A dodecomino in the magnetic field B = 2

· · ■ ■ ·
■ ■ ■ ■ ·
■ ■ ■ ■ ■
· ■ · · ·

These unit squares have the origin at the picture's lower left corner. Bound the lowest eigenvalue λ₁ of the continuum (−i∇ − A)², with curl A = B and hard walls.

Bounds, including that on |A|, are rounded outwards (lower ones down, upper ones up). Percentages come from the printed bounds.

The flux is 2×12/2π = 3.82 quanta. Take A = B(−0.6y + 1.2, 0.4x − 1).

hull corner | A/B | squared
(4, 4) | (−1.2, 0.6) | 1.8
(2, 4) | (−1.2, −0.2) | 1.48
(0, 3) | (−0.6, −1) | 1.36
(0, 1) | (0.6, −1) | 1.36
(1, 0) | (1.2, −0.6) | 1.8
(2, 0) | (1.2, −0.2) | 1.48
(5, 1) | (0.6, 1) | 1.36
(5, 2) | (0, 1) | 1

So |A| ≤ 1.35B, and by the triangle inequality no √λₙ moves faster than 1.35 per unit of B. If the bound so carried for level n exceeds Ritz value n − 1, Lehmann–Goerisch restores tight lower bounds below n. Each step thus spends at least one level. At B = 0, where Lehmann–Goerisch starts the chain from Liu's bound on a higher level, 2.4219 ≤ λ₁ ≤ 2.4223. Each row carries one bound to the next field, checks it against the Ritz value below it, and encloses λ₁ there.

at the old B | new B | carried bound | Ritz | λ₁
λ₃₁ ≥ 42.53 | 0.04 | (√42.53 − 0.054)² ≥ 41.82 | λ₃₀ ≤ 40.77 | 2.422 to 2.423
λ₃₀ ≥ 40.45 | 0.06 | (√40.45 − 0.027)² ≥ 40.10 | λ₂₉ ≤ 39.34 | 2.422 to 2.423
λ₂₈ ≥ 38.68 | 0.12 | (√38.68 − 0.081)² ≥ 37.67 | λ₂₇ ≤ 36.88 | 2.423 to 2.425
λ₂₇ ≥ 36.56 | 0.16 | (√36.56 − 0.054)² ≥ 35.90 | λ₂₆ ≤ 35.21 | 2.425 to 2.426
λ₂₅ ≥ 34.68 | 0.24 | (√34.68 − 0.108)² ≥ 33.41 | λ₂₄ ≤ 32.88 | 2.429 to 2.430
λ₂₄ ≥ 32.63 | 0.26 | (√32.63 − 0.027)² ≥ 32.32 | λ₂₃ ≤ 31.80 | 2.430 to 2.432
λ₂₃ ≥ 31.53 | 0.34 | (√31.53 − 0.108)² ≥ 30.32 | λ₂₂ ≤ 29.74 | 2.436 to 2.438
λ₂₁ ≥ 29.21 | 0.4 | (√29.21 − 0.081)² ≥ 28.34 | λ₂₀ ≤ 28.16 | 2.442 to 2.444
λ₂₀ ≥ 27.87 | 0.42 | (√27.87 − 0.027)² ≥ 27.58 | λ₁₉ ≤ 27.12 | 2.444 to 2.446
λ₁₉ ≥ 26.99 | 0.56 | (√26.99 − 0.189)² ≥ 25.06 | λ₁₈ ≤ 24.74 | 2.462 to 2.463
λ₁₇ ≥ 24.15 | 0.64 | (√24.15 − 0.108)² ≥ 23.10 | λ₁₆ ≤ 22.72 | 2.475 to 2.476
λ₁₆ ≥ 22.63 | 0.68 | (√22.63 − 0.054)² ≥ 22.11 | λ₁₅ ≤ 21.91 | 2.481 to 2.483
λ₁₅ ≥ 21.72 | 0.76 | (√21.72 − 0.108)² ≥ 20.72 | λ₁₄ ≤ 20.54 | 2.496 to 2.498
λ₁₄ ≥ 20.48 | 0.84 | (√20.48 − 0.108)² ≥ 19.51 | λ₁₃ ≤ 19.38 | 2.513 to 2.514
λ₁₃ ≥ 19.29 | 1 | (√19.29 − 0.216)² ≥ 17.43 | λ₁₂ ≤ 17.37 | 2.551 to 2.552
λ₁₂ ≥ 17.26 | 1.06 | (√17.26 − 0.081)² ≥ 16.59 | λ₁₁ ≤ 16.32 | 2.566 to 2.568
λ₁₁ ≥ 16.27 | 1.14 | (√16.27 − 0.108)² ≥ 15.41 | λ₁₀ ≤ 15.26 | 2.589 to 2.590
λ₁₀ ≥ 15.22 | 1.24 | (√15.22 − 0.135)² ≥ 14.18 | λ₉ ≤ 14.07 | 2.619 to 2.620
λ₉ ≥ 13.98 | 1.32 | (√13.98 − 0.108)² ≥ 13.18 | λ₈ ≤ 13.04 | 2.645 to 2.646
λ₈ ≥ 12.98 | 1.48 | (√12.98 − 0.216)² ≥ 11.47 | λ₇ ≤ 11.34 | 2.702 to 2.703
λ₇ ≥ 11.28 | 1.54 | (√11.28 − 0.081)² ≥ 10.74 | λ₆ ≤ 10.53 | 2.724 to 2.726
λ₆ ≥ 10.48 | 1.64 | (√10.48 − 0.135)² ≥ 9.624 | λ₅ ≤ 9.507 | 2.764 to 2.765
λ₅ ≥ 9.420 | 1.86 | (√9.420 − 0.297)² ≥ 7.685 | λ₄ ≤ 7.559 | 2.860 to 2.861
λ₄ ≥ 7.525 | 2 | (√7.525 − 0.189)² ≥ 6.523 | λ₃ ≤ 5.825 | 2.92623 to 2.92664

After 24 steps with 1716 quintic functions (17 s), 2.92623 ≤ λ₁ ≤ 2.92664, a width of 0.081% of the magnetic shift, which is about 2.92664 − 2.4219 = 0.50474. Also 4.088 ≤ λ₂ ≤ 4.090 and 5.821 ≤ λ₃ ≤ 5.825. The Landau bound λ₁ ≥ B reaches 68% of λ₁, and the diamagnetic bound, which is the field-free 2.4219, reaches 83%. Uncertified, the field-free state has the position covariance C ≈ [0.519, 0.112; 0.112, 0.256], so its shift B² det C/tr C ≈ 0.621 in the best linear gauge is 1.23 times the true one.